Certified correlations of the spin-1 Heisenberg cross-coupled ladder

Each cell n ∈ ℤ has spins aₙ and bₙ of length 1 (ħ = 1), and

H = Σₙ [aₙ·aₙ₊₁ + bₙ·bₙ₊₁ + aₙ·bₙ + aₙ·bₙ₊₁ + bₙ·aₙ₊₁].

Bound the mean of O = aₙ·aₙ₊₁, averaged over n, in every ground state, and then other correlations.

Bounds are rounded outwards (lower ones down, upper ones up). Widths come from the printed bounds.

The spectrum of O runs from −2 to 1. A matrix-product state of bond dimension χ = 48 has energy at most U = −3.7607 per cell. A ground state of H is a trial state for H + tΣₙO, so if that operator's energy is at least L(t), then t⟨O⟩ ≥ L(t) − U.

For t = 2, that operator is the sum of the translates of

K = 1.5 a₁·a₂ + 1.5 a₂·a₃ + 0.5 b₁·b₂ + 0.5 b₂·b₃ + 0.65 a₁·b₁ − 0.3 a₂·b₂ + 0.65 a₃·b₃ + 0.2 a₁·b₂ + 0.8 a₂·b₃ + 0.8 b₁·a₂ + 0.2 b₂·a₃.

The lowest sectors of K begin at −6.605 for total spin 0, −6.674 for 1 and −6.6751 for 2. So ⟨O⟩ ≥ (−6.676 + 3.7607)/2 ≥ −1.458.

For t = −0.5, take

K = 0.25 a₁·a₂ + 0.25 a₂·a₃ + 0.5 b₁·b₂ + 0.5 b₂·b₃ + 0.4 a₁·b₁ + 0.2 a₂·b₂ + 0.4 a₃·b₃ + 0.7 a₁·b₂ + 0.3 a₂·b₃ + 0.3 b₁·a₂ + 0.7 b₂·a₃.

The lowest sectors of K begin at −3.316 for total spin 0, −3.368 for 1 and −3.404 for 2. So ⟨O⟩ ≤ (−3.404 + 3.7607)/(−0.5) ≤ −0.713.

Averaged over translations, any state's density matrix on the consecutive sites a₁, b₁, a₂, b₂, a₃, b₃, a₄ (written a₁…a₄) has equal marginals on its first and last five spins. Minimizing the energy over all such matrices, at round values of t picked with hindsight from the optimization below, gives:

t | L(t) | ⟨O⟩
−2 | −3.980 | ≤ 0.110
−1 | −3.137 | ≤ −0.623
−0.5 | −3.403 | ≤ −0.715
2 | −6.674 | ≥ −1.457
5 | −10.940 | ≥ −1.436
10 | −18.267 | ≥ −1.451

With t optimized for each side, and shown rounded, the interval closes as follows. Each row rests on separate certificates, which are not printed. At infinite t, H drops out, which leaves a bound on O alone, such as an end of its spectrum. Widths are fractions of the operator's spectral range.

best cluster tried of each length, by L(0) | L(0) | best t (lower, upper) | ⟨O⟩ | width | time
a₁…b₂ | −5.00001 | ∞, −1.0935 | −2 to 0.229 | 74% | 0.4 s
a₁…a₃ | −4.379 | 27.7, −0.822 | −1.496 to −0.612 | 29% | 0.2 s
a₁…b₃ | −4.00001 | 4.09, −0.775 | −1.436 to −0.820 | 21% | 0.3 s
a₁…a₄ | −4.00001 | 4.13, −0.7858 | −1.435 to −0.822 | 20% | 1 s

Without any U, a₁…a₄ allows −1.501 to 1; with U = −2.99999 (χ = 1), −1.501 to 0.100; with U = −3.384 (χ = 2), −1.487 to −0.355; with U = −3.68 (χ = 4), −1.452 to −0.720.

The same method bounds other means. The last two columns, from the density matrix that gives L(0) and from the trial state, are uncertified.

operator | spectral range | proved on a₁…a₄ | width | at L(0) | trial state
aₙ·aₙ₊₁ | 3 | −1.435 to −0.822 | 20% | −1.250 | −1.190
aₙ·bₙ | 3 | 0.641 to 1 | 12% | 1.000 | 1.000
(aₙ·bₙ)² | 3 | 1 to 1.359 | 12% | 1.000 | 1.000
(bₙ·aₙ₊₁)² | 3 | 1.666 to 2.968 | 43% | 2.286 | 2.206
bₙ·aₙ₊₂ | 3 | 0.578 to 1 | 14% | 1.000 | 0.867
bₙ·aₙ₊₃ | 3 | −1.617 to −0.387 | 41% | −1.250 | −0.769

These averages over n have consequences. The term aₙ·bₙ has a positive mean energy, at least 0.641.